Two qubits with antisymmetric exchange, and one mode with transverse coupling

With Pauli matrices X, Y, Z and an untruncated oscillator a, in units of a's quantum,
H = 1.5(Z₁ + Z₂) − 0.25(X₁Z₂ − Z₁X₂) + a†a + (X₁ + X₂)(a + a†).
Bound the ground energy E from below, by sums of squares and by constraints on the ground state's moments.

Bounds are rounded outwards (lower ones down, upper ones up). Gaps and percentages come from the printed numbers, unless stated otherwise.

H is real. A Ritz state with up to 20 quanta gives E ≤ −4.62292, which is S ≈ 1.58 below the uncoupled level at −3.041. Dropping the square A†A with A = X₁ + X₂ + a leaves −2 + 1.5(Z₁ + Z₂) − 2X₁X₂ − 0.25(X₁Z₂ − Z₁X₂), so E ≥ −5.6401, a gap of 0.64 S.

Any other squares A†A may be dropped too, if what remains acts on the qubits alone. Letting A combine a, a† and qubit operators of the same symmetry gives −4.7970, closing 83% of that gap. Further terms in A, the best pair first, with the runners-up in brackets:
X₁X₂a and X₁X₂a†: −4.6546, 97% closed (in their place, the pair with Z₁Z₂a would reach about −4.7129 and that with Y₁Y₂a −4.7227).

Pruned and rounded, such a certificate is H = R + Σ Qᵢⱼvᵢ†vⱼ, with Q positive semidefinite and given by its lower triangle:
v = (X₁, iY₁, X₂, iY₂, X₁Z₂, Z₁X₂, a, a†, X₁X₂a, X₁X₂a†),
Q = [1; −0.206, 0.085; 1, −0.206, 1; −0.206, 0.085, −0.206, 0.085; 0.206, 0, 0.206, 0, 0.085; 0.206, 0, 0.206, 0, 0.085, 0.085; 0.5, −0.103, 0.5, −0.103, 0.103, 0.103, 0.25; 0, −0.103, 0, −0.103, −0.103, −0.103, 0, 0.25; 0.5, −0.103, 0.5, −0.103, 0.103, 0.103, 0.25, 0, 0.25; 0, 0.103, 0, 0.103, 0.103, 0.103, 0, −0.25, 0, 0.25].
Expanding reproduces H's terms with oscillators, here up to adjoints:
X₁a: 0.5 + 0.5 = 1
X₂a: 0.5 + 0.5 = 1
a†a: 0.25 + 0.25 + 0.25 + 0.25 = 1
iY₁a: 0.103 − 0.103 + 0.103 − 0.103 = 0
iY₂a: 0.103 − 0.103 + 0.103 − 0.103 = 0
X₁Z₂a: 0.103 − 0.103 + 0.103 − 0.103 = 0
Z₁X₂a: 0.103 − 0.103 + 0.103 − 0.103 = 0
X₁X₂a†a: 2·0.25 − 2·0.25 = 0
What remains is R = −2.84 + 0.676(Z₁ + Z₂) − 1.5X₁X₂ − 0.25(X₁Z₂ − Z₁X₂) − 0.34Y₁Y₂, whose lowest eigenvalue gives E ≥ −4.68. This short version closes 94% of the first gap.

Allowing every A that is linear in the oscillator is the same as minimizing ⟨H⟩ over moments of degree 2 with all ⟨A†A⟩ ≥ 0, and gives −4.6530. An eigenstate also has ⟨[H, O]⟩ = 0, which that optimum violates. Of the most violated cases, these four gain most, with shares from unrounded bounds:
[H, Z₁X₂a] = −Z₁ − iY₁X₂ − Z₁X₂a + 3iZ₁Y₂a − 2i(Y₁X₂a² + Y₁X₂a†a) has the mean −0.49. Imposed alone, it closes 30% of what is left.
[H, X₁Z₂a] = −Z₂ − iX₁Y₂ − X₁Z₂a + 3iY₁Z₂a − 2i(X₁Y₂a² + X₁Y₂a†a) has the mean −0.49. Imposed alone, it closes 30% of what is left.
[H, X₁X₂a²] = −2(X₁a + X₂a) + 0.5i(Y₁a² − Y₂a²) − 2X₁X₂a² + 3i(X₁Y₂a² + Y₁X₂a²) has the mean 0.91. Imposed alone, it closes 16% of what is left.
[H, iY₂a] = −Z₂ − iX₁Y₂ + 3X₂a − iY₂a − 0.5(X₁X₂a + Z₁Z₂a) − 2(Z₂a² + Z₂a†a) has the mean 0.49. Imposed alone, it closes 4.7% of what is left.
A ground state has ⟨O†[H, O]⟩ ≥ 0 as well, since O cannot lower its energy. One case limits the fourth moment:
O = a²: ⟨2(X₁a†²a + X₂a†²a) + 2a†²a²⟩ ≤ 0.

In the table O runs over the products whose commutator fits the degree, and ⟨Oᵢ†[H, Oⱼ]⟩ is a positive matrix.
constraints | moments | lower bound | gap/S | time
degree 2: squares | 51 | −4.6530 | 0.019 | 20 ms
and [H, O] | 51 | −4.6299 | 0.0044 | 20 ms
and O†[H, O] | 51 | −4.6289 | 0.0038 | 50 ms
degree 4: squares alone | 125 | −4.6530 | 0.019 | 0.1 s
and O†[H, O] for O = a² | 125 | −4.6365 | 0.0086 | 60 ms
and [H, O] | 125 | −4.6254 | 0.0016 | 80 ms
and O†[H, O] | 125 | −4.62339* | 3.0e-4 | 0.4 s
*Proved, but the solver was too inaccurate to tell whether these constraints give more.
Squares of degree 4 alone gain nothing, as their quartic terms cannot cancel. The solver's residuals are bounded with the ground state's ‖aᵏψ‖ ≤ 2ᵏ, which follows from taking those powers for O. Maximizing ⟨H⟩ under the last row's constraints gives E ≤ −4.6189 with no trial state.

With ⟨H⟩ held below the Ritz bound, the sixth row encloses these moments of the equal mixture of ground states:
moment | first row's optimum (uncertified) | proved
⟨Z₁⟩ | −0.423 | [−0.46, −0.36]
⟨Z₂⟩ | −0.423 | [−0.46, −0.36]
⟨X₁Z₂⟩ | 0.071 | [−0.22, 0.36]
⟨Z₁X₂⟩ | −0.071 | [−0.36, 0.22]
⟨X₁a⟩ | −1.635 | [−1.69, −1.59]
⟨X₂a⟩ | −1.635 | [−1.69, −1.59]
⟨a²⟩ | 3.270 | [3.21, 3.33]
⟨a†a⟩ | 3.192 | [3.10, 3.27]